Concavity in a coupling for hard-core bosons on a pentagonal bipyramid

The bonds ⟨ij⟩ are 1–2, 1–5, 1–6, 1–7, 2–3, 2–6, 2–7, 3–4, 3–6, 3–7, 4–5, 4–6, 4–7, 5–6, 5–7. N bosons, at most one to a site, have H = Σ [V nᵢnⱼ − t(bᵢ†bⱼ + bⱼ†bᵢ)]. Bound the lowest eigenvalue E(V) over the whole range given, and at its midpoint the ground-state mean O of dH/dV, which is Σ nᵢnⱼ.
  (a) N = 2; t = 3 on 1–2, 1–5, 2–3, 3–4, 4–5 and 1 elsewhere; 3 ≤ V ≤ 5
  (b) N = 2; t = 1; −1 ≤ V ≤ 5
  (c) N = 2; t = 1 on 1–2, 1–5, 2–3, 3–4, 4–5 and 2 elsewhere; −4 ≤ V ≤ 2
  (d) N = 2; t = 1; 6 ≤ V ≤ 10

Bounds are rounded outwards (lower ones down, upper ones up). Percentages come from the rounded numbers as printed.

(a) No off-diagonal element is positive, so by Perron–Frobenius some ground state is nonnegative and has every symmetry. Up to the site permutations (1 2 3 4 5), (6 7) and (1 2)(3 5), the amplitudes (with their weights) are ψ₁ on 1100000 (5), ψ₂ on 1010000 (5), ψ₃ on 1000010 (10), ψ₄ on 0000011 (1). The weight w counts the configurations that share an amplitude. H is symmetric for the squared norm Σ wψ², and ⟨H⟩ = Σ wψ(Hψ)/Σ wψ². On the amplitudes, H acts as
  (Hψ)₁ = Vψ₁ − 6ψ₂ − 4ψ₃
  (Hψ)₂ = −6ψ₁ − 6ψ₂ − 4ψ₃
  (Hψ)₃ = −2ψ₁ − 2ψ₂ + (−6 + V)ψ₃ − ψ₄
  (Hψ)₄ = −10ψ₃

For any positive ψ, the lowest level is a weighted average of the entry-by-entry ratios Hψ/ψ, as the overlap of ψ with that nonnegative ground state shows. So the least ratio is a lower bound (Barta). Barta's bound at the two ends:
  at V = 3, ψ = (33, 60, 26, 24) gives Hψ = (−365, −662, −288, −260) and E ≥ −144/13 ≥ −11.08
  at V = 5, ψ = (19, 39, 14, 14) gives Hψ = (−195, −404, −144, −140) and E ≥ −404/39 ≥ −10.36
A minimum of linear functions is concave, so in between E lies above the chord through these bounds: E ≥ −12.16 + 0.36V.

The trial state (8, 15, 6, 6) gives
  E ≤ [−4560 − 12150 − 5280 − 360 + (320 + 360)V]/(320 + 1125 + 360 + 36) = (−22350 + 680V)/1841,
so −10.720 ≤ E(4) ≤ −10.66. The midpoint's ground state is a trial state at both ends, so E(midpoint ± s) ≤ E(midpoint) ± sO. Thus (−10.36 + 10.66) ≤ O ≤ (−10.66 + 11.08), or 0.300 ≤ O ≤ 0.420. Numerically (uncertified) E(4) ≈ −10.666 and O ≈ 0.359, so the range is 33% of |O|.

(b) Now
  (Hψ)₁ = Vψ₁ − 2ψ₂ − 4ψ₃
  (Hψ)₂ = −2ψ₁ − 2ψ₂ − 4ψ₃
  (Hψ)₃ = −2ψ₁ − 2ψ₂ + (−2 + V)ψ₃ − ψ₄
  (Hψ)₄ = −10ψ₃

Barta's bound at the two ends:
  at V = −1, ψ = (24, 27, 28, 36) gives Hψ = (−190, −214, −222, −280) and E ≥ −111/14 ≥ −7.93
  at V = 5, ψ = (9, 22, 11, 23) gives Hψ = (−43, −106, −52, −110) and E ≥ −53/11 ≥ −4.82
The chord gives E ≥ −7.412 + 0.518V, with its left end kept and its slope rounded down.

The trial state (5, 8, 6, 10) gives
  E ≤ [−1000 − 2000 − 2880 − 600 + (125 + 360)V]/(125 + 320 + 360 + 100) = (−6480 + 485V)/905,
so −6.376 ≤ E(2) ≤ −6.08. The ends then give (−4.82 + 6.08)/3 ≤ O ≤ (−6.08 + 7.93)/3, or 0.420 ≤ O ≤ 0.617. Numerically E(2) ≈ −6.091 and O ≈ 0.523, so the range is 38% of |O|.

(c) Now
  (Hψ)₁ = Vψ₁ − 2ψ₂ − 8ψ₃
  (Hψ)₂ = −2ψ₁ − 2ψ₂ − 8ψ₃
  (Hψ)₃ = −4ψ₁ − 4ψ₂ + (−2 + V)ψ₃ − 2ψ₄
  (Hψ)₄ = −20ψ₃

Barta's bound at the two ends:
  at V = −4, ψ = (30, 26, 35, 47) gives Hψ = (−452, −392, −528, −700) and E ≥ −528/35 ≥ −15.09
  at V = 2, ψ = (26, 35, 33, 60) gives Hψ = (−282, −386, −364, −660) and E ≥ −364/33 ≥ −11.04
The chord gives E ≥ −12.39 + 0.675V.

The trial state (8, 9, 10, 15) gives
  E ≤ [−3920 − 5130 − 11800 − 3000 + (320 + 1000)V]/(320 + 405 + 1000 + 225) = (−23850 + 1320V)/1950,
so −13.065 ≤ E(−1) ≤ −12.9. The ends then give (−11.04 + 12.9)/3 ≤ O ≤ (−12.9 + 15.09)/3, or 0.620 ≤ O ≤ 0.730. Numerically E(−1) ≈ −12.912 and O ≈ 0.680, so the range is 16% of |O|.

(d) Now
  (Hψ)₁ = Vψ₁ − 2ψ₂ − 4ψ₃
  (Hψ)₂ = −2ψ₁ − 2ψ₂ − 4ψ₃
  (Hψ)₃ = −2ψ₁ − 2ψ₂ + (−2 + V)ψ₃ − ψ₄
  (Hψ)₄ = −10ψ₃

Barta's bound at the two ends:
  at V = 6, ψ = (14, 39, 17, 38) gives Hψ = (−62, −174, −76, −170) and E ≥ −85/19 ≥ −4.48
  at V = 10, ψ = (9, 39, 11, 31) gives Hψ = (−32, −140, −39, −110) and E ≥ −140/39 ≥ −3.59
The chord gives E ≥ −5.815 + 0.2225V.

The trial state (4, 14, 5, 13) gives
  E ≤ [−960 − 3920 − 2950 − 650 + (80 + 250)V]/(80 + 980 + 250 + 169) = (−8480 + 330V)/1479,
so −4.035 ≤ E(8) ≤ −3.94. The ends then give (−3.59 + 3.94)/2 ≤ O ≤ (−3.94 + 4.48)/2, or 0.175 ≤ O ≤ 0.270. Numerically E(8) ≈ −3.950 and O ≈ 0.217, so the range is 44% of |O|.